An off-centre donor in a parabolic dot

The confinement has ω_x = 2, ω_y = 2 and ω_z = 0.25. In effective atomic units and without spin, H = ½p² + 2(x − 2)² + 2y² + 0.03125z² − 1/r. Enclose E, the lowest level with even parity under y → −y and even parity under z → −z, in the 3D continuum.

Bounds, including intermediate ones, are rounded outwards (lower ones down, upper ones up). Gaps and percentages come from the printed numbers.

Expanded, H = H₀ − 1/r with H₀ = ½p² + 2ρ² + 0.03125z² − 8x + 8, where ρ² = x² + y². Its normal modes have Ω = 2 along x; Ω = 2 along y; Ω = 0.25 along z. So its spectrum in the sector starts at E₀ = 2.125.

Dropping the harmonic terms leaves the Coulomb level n = 1, so E ≥ −1/2. Giving 0.275p² to the attraction puts its level n = 1 at −0.5/0.55. Then H₀ − 0.275p² starts at 2.125·√0.45 ≥ 1.4254. Together, E ≥ 0.5163. From above, the trial function e^(−λr) with nℓ, abs(m) = 1s, 0 has ⟨H⟩ = 0.5λ² − λ + 8 + 4.03125/λ², and λ = 2 gives E ≤ 9.0079.

To prove E ≥ ε, show that H − ε has no negative eigenvalue. For a share t of the kinetic energy, write H − ε = [t(p² + λ²)/2 − 1/r] + W. The bracket is diagonal in the Sturmians, which are Coulomb functions with the common exponent λ and ⟨1/r⟩ = 1. Its entries are tλn − 1, with n = radial nodes + ℓ + 1, so only the first few are negative. If W ≥ 0, then W ≥ WP(PWP)⁻¹PW for any projector P (Aronszajn), and with P on a few Sturmians that leaves a finite matrix. For one function φ, with w = ⟨s, Wφ⟩ on each Sturmian s, the determinant changes sign, so that one negative eigenvalue is lifted, if ⟨φ, Wφ⟩ + Σw²/(tλn − 1) < 0. Sturmians left out of a table have w = 0.

Take t = 0.25, λ = 2.5 and ε = 1.05. Then H₀ − 0.125p² starts at 2.125·√0.75 ≥ 1.8403. That is at least ε + tλ²/2 = 1.83125, so W ≥ 0. For the single Sturmian φ with nℓ, abs(m) = 1s, 0,
  Wφ = [1.875/r + 3.825 + 2ρ² + 0.03125z² − 8x]φ.
The table has each operator's element between s and φ at λ = 1. By scaling, w is their sum with the weights 3.825/2.5 = 1.53, 2/2.5³ = 0.128, 0.03125/2.5³ = 0.002 and −8/2.5² = −1.28, plus 1.875 for s = φ.
s (nℓ, abs(m)) | overlap | ρ² | z² | x | w | tλn − 1 | w²/(tλn − 1)
1s, 0 | 1 | 2 | 1 | 0 | 3.663 | −0.375 | −35.78
2s, 0 | −√2/2 | −3√2 | −3√2/2 | 0 | −1.629 | 0.25 | 10.61
2p, 1 | 0 | 0 | 0 | −√2 | 1.810 | 0.25 | 13.10
3s, 0 | 0 | 2√3 | √3 | 0 | 0.4469 | 0.875 | 0.2283
3p, 1 | 0 | 0 | 0 | √2/2 | −0.9051 | 0.875 | 0.9362
3d, 0 | 0 | −√6 | √6 | 0 | −0.3086 | 0.875 | 0.1088
4s, 0 | 0 | −1 | −1/2 | 0 | −0.1290 | 1.5 | 0.011
4d, 0 | 0 | 1 | −1 | 0 | 0.1260 | 1.5 | 0.011
The last column and ⟨φ, Wφ⟩ = 3.663 add up to −7.1 < 0. That lifts the bracket's only negative entry, so E ≥ 1.05.

Now P takes all Sturmians with n ≤ N. The upper bound is Rayleigh–Ritz's in the same shells, with its own λ, and both are checked in interval arithmetic.
N | functions | λ | t | lower | upper | gap/binding | seconds, given λ
1 | 1 | 2.6 | 0.23 | 1.08 | 9.1 | 18 | 0.02
2 | 3 | 2.6 | 0.15 | 1.45 | 5.1 | 8.1 | 0.02
3 | 7 | 2.6 | 0.12 | 1.58 | 3.2 | 3.6 | 0.02
5 | 22 | 2.6 | 0.106 | 1.650 | 2.06 | 0.91 | 0.03
7 | 50 | 2.6 | 0.103 | 1.664 | 1.766 | 0.23 | 0.05
10 | 125 | 3 | 0.081 | 1.6720 | 1.688 | 0.036 | 0.08
14 | 308 | 4 | 0.04962 | 1.67449 | 1.67546 | 0.0022 | 1
17 | 525 | 4 | 0.0496 | 1.67482 | 1.67494 | 2.7e-4 | 3
The binding energy obeys 0.45006 ≤ E₀ − E ≤ 0.45018, and relative gaps use its lower end. The earlier lower bounds fall short of the best upper one by 483% (free atom), 257% (shared kinetic energy) and 139% (one-function projection).

Keeping only the lowest angular momenta, at N = 14 and the same λ, with t searched afresh:
max ℓ | its weight in ψ at N = 17 (uncertified) | lower | upper
0 | 0.1880 | 0.94 | 8.9
1 | 0.3481 | 1.34 | 4.9
2 | 0.2400 | 1.52 | 2.9
3 | 0.1202 | 1.616 | 2.18
4 | 0.0598 | 1.651 | 1.90

The best Ritz function's moments (uncertified), with the first trial's in brackets, are ⟨1/r⟩ ≈ 0.464 (2.00), ⟨x²⟩ ≈ 4.06 (0.250), ⟨y²⟩ ≈ 0.247 (0.250), ⟨z²⟩ ≈ 1.42 (0.250) and ⟨x⟩ ≈ 1.95 (0).

Other levels, bounded the same way:
sector | level | lower | upper | level − E ≥ | ≤
even in y, odd in z | 1 | 2.0238 | 2.0284 | 0.3488 | 0.3536
odd in y, even in z | 1 | 3.7000 | 3.7023 | 2.0250 | 2.0275
odd in y, odd in z | 1 | 4.035 | 4.047 | 2.360 | 2.373

Varying a factor on the confining frequencies:
factor | E₀ | binding at least | at most
0.3 | 0.6375 | 0.51600 | 0.51601
0.7 | 1.4875 | 0.44797 | 0.44823
1 | 2.125 | 0.45006 | 0.45018
1.4 | 2.975 | 0.4541 | 0.4573
So the binding energy isn't monotonic in it.